CH⁶⁺ at a bond length of 5, lowest δ state: a lower bound from the local energy, built term by term

An electron moves around two fixed nuclei on the z axis: A, of charge 6, at z = −2.5, and B, of charge 1, at z = 2.5. Its distances are a from A and b from B. E is the lowest level with angular momentum 2 about the z axis. In atomic units, without the constant Coulomb energy between A and B,
  H = −∇²/2 + V, with V = −6/a − 1/b.
A large variational calculation gives E ≈ −2.19299 (computed), and the continuum for this symmetry starts at 0. The task is to prove a lower bound without a basis set.

The configurations are |a − b| ≤ 5 ≤ a + b. Let c = (a² + b² − 25)/(2ab), the cosine of the angle between the directions to A and B. The lowest state is unique and has no nodes beyond those that its symmetry forces, so it is χ times a function of a and b, where χ = (x + iy)². As ∇²χ = 0, ∇²(χf) = χΔf, where Δf = ∇²f + 2∇χ·∇f/χ. Then
  |∇a|² = 1, |∇b|² = 1, ∇a·∇b = c, Δa = 6/a, Δb = 6/b.

The local energy of φ = χ exp(−S) is
  W = Hφ/φ = V + ΔS/2 − |∇S|²/2.
For any state ψ of this form, integration by parts gives ⟨ψ|H − W|ψ⟩ = ∫|∇ψ − ψ∇φ/φ|²/2 ≥ 0, so E ≥ inf W (Barta's inequality). Here S must be finite inside the region. It may have cusps, but no kink across a surface, which would add a delta function to W. W is concave in the coefficients of S, so optimizing them is a convex problem with one constraint for each configuration, and only a few constraints are active. Adding a multiple of f to S changes W at the rate Δf/2 − ∇S·∇f. It can raise the best bound by at most its coefficient times the sum of these rates, weighted by the active constraints' Lagrange multipliers. Limits are for ε → 0⁺. Where W diverges, the constraint is that its leading coefficient is not negative, and the rates are those of that coefficient. The rates use the printed coefficients. Multipliers and optimized values are only computed. The multipliers add up to 1, apart from those where W diverges, and negligible ones are left out. “Proved” means that W ≥ the bound, with its denominators cleared, was verified rigorously for all configurations by Bernstein subdivision. Proved bounds are rounded down, and the gaps and their percentages come from the bounds and E as printed.

Start with S = αa + βb, for which
  W = 3(α − 2)/a + (3β − 1)/b − α²/2 − β²/2 − αβc.
With β = 0.334 and α = 2, E ≥ −2.73 is proved, which leaves a gap of 0.54 to the computed E.
At the optimum, the active constraints are:
  (1) a = 2, b = 7 (on the axis, on the side of A): W = −α²/2 − αβ − β²/2 + 3α/2 + 3β/7 − 22/7, multiplier 1
  (2) a = 5 + ε, b = ε (at B): εW → 3β − 1, multiplier 0.63
  (3) a = ε, b = 5 + ε (at A): εW → 3α − 6, multiplier 0.28
Constraint (1) lies on a = b − 5, where
  W = (3β − 1)/b − (α + β)²/2 + 3(α − 2)/(b − 5).

Each new term comes from a scan of simple ones, with constants sized from the variational wave function. Every candidate in turn is added, with all the coefficients roughly optimized, and one is picked by how much of the gap it closes, with a penalty for a long Δf. The other candidates shown are sampled afterwards, favouring those that gain, but leaving out any that beat it or nearly tie. Pairs of the candidates shown are tried too, though some may be skipped. A pair is kept only if it looks clearly better than those tried that include the term picked and have no tiny coefficient. The search also tries dropping a term that it added earlier, or changing any constant in it. These tries are reported only when they are adopted.

Round 1. About 35 candidates are tried for a term γf, including these:
  f = a²/(3 + a²), Δf = 18(7 + a²)/(3 + a²)³.
  f = ab/(2 + a + b), Δf = 6a/(b(2 + a + b)) + 6b/(a(2 + a + b)) + 2c/(2 + a + b) − 2a(4 + c)/(2 + a + b)² − 2b(4 + c)/(2 + a + b)² + 4ab(1 + c)/(2 + a + b)³.
  f = a²/(10 + a²), Δf = 20(70 + 3a²)/(10 + a²)³.
  f = ln(10 + a² + b²), Δf = 20(19 + a² + b²)/(10 + a² + b²)².
  f = (a − b)², Δf = 28 − 12a/b − 12b/a − 4c.
Two more from the sample are left out, because their weighted sums of rates are unreliable.
With all the coefficients optimized again:
  f | rates at (1), (2), (3) | weighted sum | best γ | bound
  a²/(3 + a²) | −0.28, 0, 0 | −0.28 | no gain (meaning under about 1% of what is left to gain)
  ab/(2 + a + b) | −0.58, 2.1, 2.1 | 1.3 | 0.63 | −2.23
  a²/(10 + a²) | −0.18, 0, 0 | −0.18 | no gain
  ln(10 + a² + b²) | −0.49, 0, 0 | −0.49 | no gain
  (a − b)² | −11, −30, −30 | −38 | −0.017 | −2.22
Keep (a − b)², so that S = αa + βb + γ(a − b)².
With γ = −0.017, β = 0.17 and α = 1.87, E ≥ −2.218 is proved, which leaves a gap of 0.025.
At the optimum, the active constraints are:
  (1) a = 1.46, b = 5.22 (on the side of A): multiplier 0.97
  (2) a = 5.8, b = 0.8 (on the axis, on the side of B): multiplier 0.03
Constraint (2) lies on a = 5 + b, where
  W = (3β − 30γ − 1)/b − (α + β)²/2 + 3(α + 10γ − 2)/(5 + b).

Round 2. About 35 candidates are tried for a term δf, including these:
  f = (a − b)³, Δf = −18a²/b + 66a + 18b²/a − 66b − 12ac + 12bc.
  f = ln(10 + b²), Δf = 14/(10 + b²) − 4b²/(10 + b²)².
  f = ab/(a + b), Δf = −2(25ab − 3a⁴ − 3a³b − 3ab³ − 3b⁴)/(ab(a + b)³).
  f = (a − b)⁵, Δf = 30(a − b)⁴/a − 30(a − b)⁴/b + 40(1 − c)(a − b)³.
With all the coefficients optimized again:
  f | rates at (1), (2) | weighted sum | best δ | bound
  (a − b)³ | −12, −240 | −19 | −0.00097 | −2.1996
  ln(10 + b²) | −0.024, 0.34 | −0.013 | −0.22 | −2.2143
  ab/(a + b) | −0.058, 1.2 | −0.020 | −0.068 | −2.2157
  (a − b)⁵ | −670, −10000 | −950 | −0.000014 | −2.2046
Keep (a − b)³, so that S = αa + βb + γ(a − b)² + δ(a − b)³.
With δ = −0.00097, γ = −0.0158, β = 0.11 and α = 1.921, E ≥ −2.1998 is proved, which leaves a gap of 0.0068.
At the optimum, the active constraints are:
  (1) a = 1.67, b = 5.03 (on the side of A): multiplier 0.874
  (2) a = 0.84, b = 5.84 (on the axis, on the side of A): multiplier 0.12
  (3) a = 6, b = 1 (on the axis, on the side of B): W = −α²/2 − αβ − β²/2 + α/2 + 3β − 25γ − 375δ/2 − 2, multiplier 0.006

Round 3. About 35 candidates are tried for a term ηf, including these:
  f = ab/(20 + a + b), Δf = 6a/(b(20 + a + b)) + 6b/(a(20 + a + b)) + 2c/(20 + a + b) − 2a(4 + c)/(20 + a + b)² − 2b(4 + c)/(20 + a + b)² + 4ab(1 + c)/(20 + a + b)³.
  f = ln(10 + b²).
  f = ln(2 + a + b), Δf = 6/(a(2 + a + b)) + 6/(b(2 + a + b)) − 2(1 + c)/(2 + a + b)².
  f = ln(100 + a² + b²), Δf = 20(145 + a² + b²)/(100 + a² + b²)².
With all the coefficients optimized again:
  f | rates at (1), (2), (3) | weighted sum | best η | bound
  ab/(20 + a + b) | −0.030, 0.31, 0.18 | 0.012 | 0.22 | −2.1972
  ln(10 + b²) | 0.043, −0.41, 0.25 | −0.010 | −0.20 | −2.1985
  ln(2 + a + b) | −0.017, −0.024, −0.087 | −0.018 | −0.21 | −2.1960
  ln(100 + a² + b²) | 0.0216, −0.102, −0.111 | 0.0060 | 0.51 | −2.1969
Keep ln(2 + a + b), so that S = αa + βb + γ(a − b)² + δ(a − b)³ + η ln(2 + a + b).
With η = −0.21, δ = −0.00097, γ = −0.0157, β = 0.1347 and α = 1.946, E ≥ −2.1962 is proved, which leaves a gap of 0.0032.
At the optimum, the active constraints are:
  (1) a = 1.87, b = 5.23 (on the side of A): multiplier 0.98
  (2) a = 0.8, b = 4.2 (between A and B, on the side of A): multiplier 0.02
  (3) a = ε, b = 5 + ε (at A): εW → 3α − 30γ + 225δ + 3η/7 − 6, multiplier 0.12
  (4) a = 5 + ε, b = ε (at B): εW → 3β − 30γ − 225δ + 3η/7 − 1, multiplier 0.0047
Constraint (2) lies on a = 2.5 + 0.5ℓ, b = 2.5 − 0.5ℓ for some ℓ, where
  W = 4γ + 12δℓ + 6(7α + η − 14)/(7(5 + ℓ)) + 12γℓ/(5 + ℓ) + 18δℓ²/(5 + ℓ) + 2(21β + 3η − 7)/(7(5 − ℓ)) − 12γℓ/(5 − ℓ) − 18δℓ²/(5 − ℓ) − (α − β + 4γℓ + 6δℓ²)²/2.

Round 4. About 25 candidates are tried for a term ζf, including these:
  f = a²/(3 + a²).
  f = ln(10 + b²).
  f = ln(3 + ab), Δf = 6a/(b(3 + ab)) + 6b/(a(3 + ab)) + 2c/(3 + ab) − a²/(3 + ab)² − b²/(3 + ab)² − 2abc/(3 + ab)².
  f = (a − b)⁵.
  f = b²/(30 + b²), Δf = 180(70 + b²)/(30 + b²)³.
With all the coefficients optimized again:
  f | rates at (1), (2), (3), (4) | weighted sum | best ζ | bound
  a²/(3 + a²) | −0.19, 0.72, 0, 0 | −0.17 | −0.0042 | −2.1960
  ln(10 + b²) | −0.030, 0.80, 0, 0 | −0.013 | no gain
  ln(3 + ab) | −0.26, 1.2, 5, 5 | 0.39 | no gain
  (a − b)⁵ | −750, −2200, 9400, −9400 | 300 | 0.0000093 | −2.1938
  b²/(30 + b²) | −0.014, 0.29, 0, 0 | −0.0079 | no gain
Keep (a − b)⁵, so that S = αa + βb + γ(a − b)² + δ(a − b)³ + η ln(2 + a + b) + ζ(a − b)⁵.
With ζ = 0.000009, η = −0.214, δ = −0.00151, γ = −0.0158, β = 0.1208 and α = 1.95934, E ≥ −2.1938 is proved, which leaves a gap of 0.00081.

In all, S = 1.95934a + 0.1208b − 0.0158(a − b)² − 0.00151(a − b)³ − 0.214 ln(2 + a + b) + 0.000009(a − b)⁵
gives E ≥ −2.1938. The gap is 0.15% of the first one, and 0.037% of the binding energy. Optimized, all the terms give −2.19379, and leaving out one that was added earlier would give:
  without (a − b)²: −2.72
  without (a − b)³: −2.2010
  without ln(2 + a + b): −2.1974